Sturmian bounds for HeH₁₂¹³⁺ as a centred hexagonal prism

Nucleus 1 (charge 2) is at (0,0,0); nuclei 2–7 (charge 1) are at height z = 2.5, 2.5 from the z axis, at azimuths 0°, 60°, …, 300°; nuclei 8–13 (charge 1) are at height z = −2.5, 2.5 from the z axis, at azimuths 0°, 60°, …, 300°. They are held fixed. An electron in ℝ³, at distances r₁, …, r₁₃ from them, has H = −½Δ − 2/r₁ − 1/r₂ − … − 1/r₁₃ in atomic units. We enclose its ground energy E.

Bounds are rounded outwards (lower ones down, upper ones up), and the ratios Mv/v up for E's lower bound and down for its upper one. Gaps and percentages of −E come from the printed bounds.

The point group D₆h makes the sites within {2–13} equivalent. The table gives the distances Rᵢⱼ, the potential of the other charges Zⱼ, and ⟨H⟩ (rounded up) in each nucleus's own 1s orbital. Distances, overlaps and matrices are shown rounded, but used unrounded.
site | to 1 | to 2–13 | Σ Zⱼ/Rᵢⱼ | 1s energy
1 | – | 3.54 (×12) | 3.39 | −5.39
2 | 3.54 | 2.5 (×2), 4.33 (×2), 5 (×2), 5.59 (×2), 6.61 (×2), 7.07 | 3.03 | −3.50
Site 1 gives E ≤ −5.39, and merging all 14 units of charge gives E ≥ −98.

In the inner product of −½Δ + k²/2, k/rᵢ = Σₙ Pᵢₙ/n, where Pᵢₙ projects on the n² Sturmians of shell n about site i (hydrogen orbitals, all with exponent k). So H ≥ −k²/2 exactly when K = Σ ZᵢPᵢₙ/n is at most k (Birman–Schwinger). Past shell N, replacing 1/n by 1/(N+1) raises K and gives a lower bound on E, while replacing it by 0 gives an upper bound. As Σₙ Pᵢₙ = 1, either leaves a finite matrix.

For N = 1, K ≤ 7 + ½Σ ZᵢPᵢ₁, and that sum's nonzero eigenvalues are those of Mᵢⱼ = S(Rᵢⱼ)Zⱼ, with the overlap S(R) = (1+kR)e^(−kR). For a positive v, the top one lies between the least and greatest (Mv)ᵢ/vᵢ (Collatz–Wielandt). At k = 8.1, S(2.5) = 3.4×10⁻⁸ and the rest are under 0.0005. With v = 1 the greatest ratio is 2.001. So K ≤ 7 + 2.001/2 ≤ 8.1, and E ≥ −32.805.
For the upper bound, K ≥ Σ ZᵢPᵢ₁. At k = 1.97, S(2.5) = 0.043, S(3.54) = 0.0075, S(4.33) = 0.0019, S(5) = 0.00057 and the rest are under 0.0005. With v = 1 on {1} alone the least ratio is 2.000. So K reaches 2.000 ≥ 1.97, and E ≤ −1.94045.

More shells, with k tuned, give these bounds in interval arithmetic. Only functions invariant under D₆h are needed, as the ground state is positive.
N | functions | tail 14/(N+1) | lower | upper | gap/(−E) | time
1 | 2 | 7 | −32.1 | −2.0 | 561% | 30 ms
2 | 6 | 14/3 | −18.1 | −2.0 | 300% | 30 ms
3 | 14 | 7/2 | −12.6 | −2.3 | 192% | 30 ms
4 | 26 | 14/5 | −9.69 | −2.86 | 127% | 50 ms
6 | 68 | 2 | −6.92 | −4.02 | 54% | 50 ms
8 | 142 | 14/9 | −5.90 | −4.93 | 18% | 0.1 s
12 | 418 | 14/13 | −5.51 | −5.26 | 4.7% | 0.5 s
16 | 924 | 14/17 | −5.45 | −5.33 | 2.2% | 2.0 s
20 | 1728 | 2/3 | −5.419 | −5.362 | 1.1% | 7.0 s
From N = 12 to 20 the gap falls like N^−2.9. At N = 20 the printed upper bound still doesn't beat site 1's single orbital, −5.39. An uncertified Ritz calculation in 568 Gaussians gives −5.395.

A cut only misprices the weight beyond it. Here, uncertified, are the N = 20 trial state's weights ⟨Pᵢₙ⟩ in percent, the Gaussians' ⟨1/rᵢ⟩ = −∂E/∂Zᵢ, and the same derivative of the N = 2 lower bound.
site | n=1 | 2 | 3 | 4 | 5 | 6 | 7 | 8 | 9 | n>9 | ⟨1/rᵢ⟩ | at N=2
1 | 75.9 | 21.3 | 2.5 | 0.2 | 0.1 | <0.1 | <0.1 | <0.1 | <0.1 | <0.1 | 2.00 | 6.00
2 | <0.1 | <0.1 | 0.2 | 1.1 | 5.1 | 14.5 | 24.2 | 21.5 | 10.4 | 23.0 | 0.283 | 2.00
So ⟨−½Δ⟩ ≈ −5.395 + 2×2.00 + 12×0.283 ≈ 2.0. Cutting only some sites from 12 shells to 2 drops the lower bound from −5.510 to −18.01 for {2–13} (233% of −E) and −5.511 for {1} (0.019%).

Multiplying every length by t, at N = 12, with the nuclear repulsion U ≥ 21.56/t:
t | E | gap/(−E) | E + U at least
0.25 | [−15.209, −15.195] | 0.092% | 71.0
0.5 | [−8.811, −8.767] | 0.50% | 34.3
0.75 | [−6.59, −6.46] | 2.0% | 22.1
1 | [−5.51, −5.26] | 4.8% | 16.0
1.25 | [−4.93, −4.50] | 9.6% | 12.3
1.5 | [−4.59, −3.95] | 16% | 9.78
2 | [−4.32, −3.17] | 36% | 6.46